Spectral gap of a quantum graph with ten vertices and 17 wires

The wires are AB, AC, AI, BD, BI, CD, CE, CJ, DH, EF, EG, FG, FH, FI, GH, HJ, IJ of length 1. The Hamiltonian is −d²/dx², with ψ continuous and outgoing slopes that add up to zero at each vertex, so λ₁ = 0. Bound the gap λ₂. Which wire's length matters most?

Bounds are rounded outwards (lower ones down, upper ones up). Percentages and ratios come from the printed bounds.

No single cut disconnects the graph, so rearrangement compares it with a ring of the same length 17: λ₂ ≥ 4π²/289 ≥ 0.136.

From above, take ψ linear on each wire, with A = −10, B = −11, C = −3, D = −4, E = 9, F = 8, G = 12, H = 6, I = −6, J = −2.

wire | ℓ | ∫ψ′² | ∫ψ | ∫ψ²
AB | 1 | 1 | −21/2 | 331/3
AC | 1 | 49 | −13/2 | 139/3
AI | 1 | 16 | −8 | 196/3
BD | 1 | 49 | −15/2 | 181/3
BI | 1 | 25 | −17/2 | 223/3
CD | 1 | 1 | −7/2 | 37/3
CE | 1 | 144 | 3 | 21
CJ | 1 | 1 | −5/2 | 19/3
DH | 1 | 100 | 1 | 28/3
EF | 1 | 1 | 17/2 | 217/3
EG | 1 | 9 | 21/2 | 111
FG | 1 | 16 | 10 | 304/3
FH | 1 | 4 | 7 | 148/3
FI | 1 | 196 | 1 | 52/3
GH | 1 | 36 | 9 | 84
HJ | 1 | 64 | 2 | 28/3
IJ | 1 | 16 | −4 | 52/3
all | 17 | 728 | 1 | 2603/3

With its mean removed, λ₂ ≤ 728/(2603/3 − 1²/17) = 4641/5531 ≤ 0.8391.

On all such functions, ∫ψ′² − 0.81∫ψ² has the diagonal (2.19, 2.19, 2.92, 2.19, 2.19, 2.92, 2.19, 2.92, 2.92, 2.19) and the off-diagonals −1.135 for ℓ = 1. Of its pivots 2.19, 1.60, 2.12, 0.248, −1.22, 3.98, 3.25, 6.32, 0.702, 1.91, one is negative, so these functions' gap exceeds 0.81. The rest of a general ψ vanishes at the vertices, adds its energy without a cross term, and costs at least π². By Cauchy–Schwarz, 1/λ₂ ≤ 1/0.81 + 1/π², so λ₂ ≥ 0.7485. Dividing the wires into equal elements, the same two arguments give:

length | nodes | lower | upper | width/upper | time
1 | 10 | 0.771 | 0.837 | 7.9% | 1 ms
1/2 | 27 | 0.781 | 0.798 | 2.1% | 1 ms
1/4 | 61 | 0.7837 | 0.7877 | 0.51% | 3 ms
1/8 | 129 | 0.78429 | 0.78527 | 0.12% | 9 ms

On a wire of length ℓ, a solution of energy k² is fixed by its end values, which allows an exact count. The number of levels below k² is Σ⌊kℓ/π⌋ plus the number of negative Gaussian pivots of the vertex matrix with diagonal Σ cot kℓ and off-diagonals −1/sin kℓ.

Here every kℓ is below π, so only the pivots count.

k | pivots, A to J | count
0.8857 | 2.45, 1.77, 2.33, 0.137, −5.47, 3.57, 2.48, 6.34, 0.219, 0.00075 | 1
0.88571 | 2.45, 1.77, 2.33, 0.137, −5.47, 3.57, 2.48, 6.34, 0.218, −0.0057 | 2

The count alone gives 0.784464 ≤ λ₂ ≤ 0.784483, and its lower bound is 5.8 times the first one.

Shortening a wire cannot lower λ₂. Here each in turn loses a length of 1/2.

wire | trial ψ at its vertices | new λ₂ ≥ | new λ₂ ≤ | change of midpoint
FI | 8, −6 | 0.93331 | 0.93332 | +19%
CE | −3, 9 | 0.88351 | 0.88352 | +13%
DH | −4, 6 | 0.84804 | 0.84805 | +8.1%
HJ | 6, −2 | 0.81959 | 0.81960 | +4.5%
AC | −10, −3 | 0.83884 | 0.83885 | +6.9%
BD | −11, −4 | 0.83744 | 0.83745 | +6.8%
GH | 12, 6 | 0.84739 | 0.84740 | +8.0%
BI | −11, −6 | 0.83220 | 0.83221 | +6.1%
AI | −10, −6 | 0.82745 | 0.82746 | +5.5%
FG | 8, 12 | 0.84185 | 0.84186 | +7.3%
IJ | −6, −2 | 0.80142 | 0.80143 | +2.2%
EG | 9, 12 | 0.84227 | 0.84228 | +7.4%
FH | 8, 6 | 0.81042 | 0.81043 | +3.3%
AB | −10, −11 | 0.83723 | 0.83724 | +6.7%
CD | −3, −4 | 0.79118 | 0.79119 | +0.86%
CJ | −3, −2 | 0.78775 | 0.78776 | +0.42%
EF | 9, 8 | 0.81830 | 0.81831 | +4.3%

Among these, the largest rise is 19%, for FI.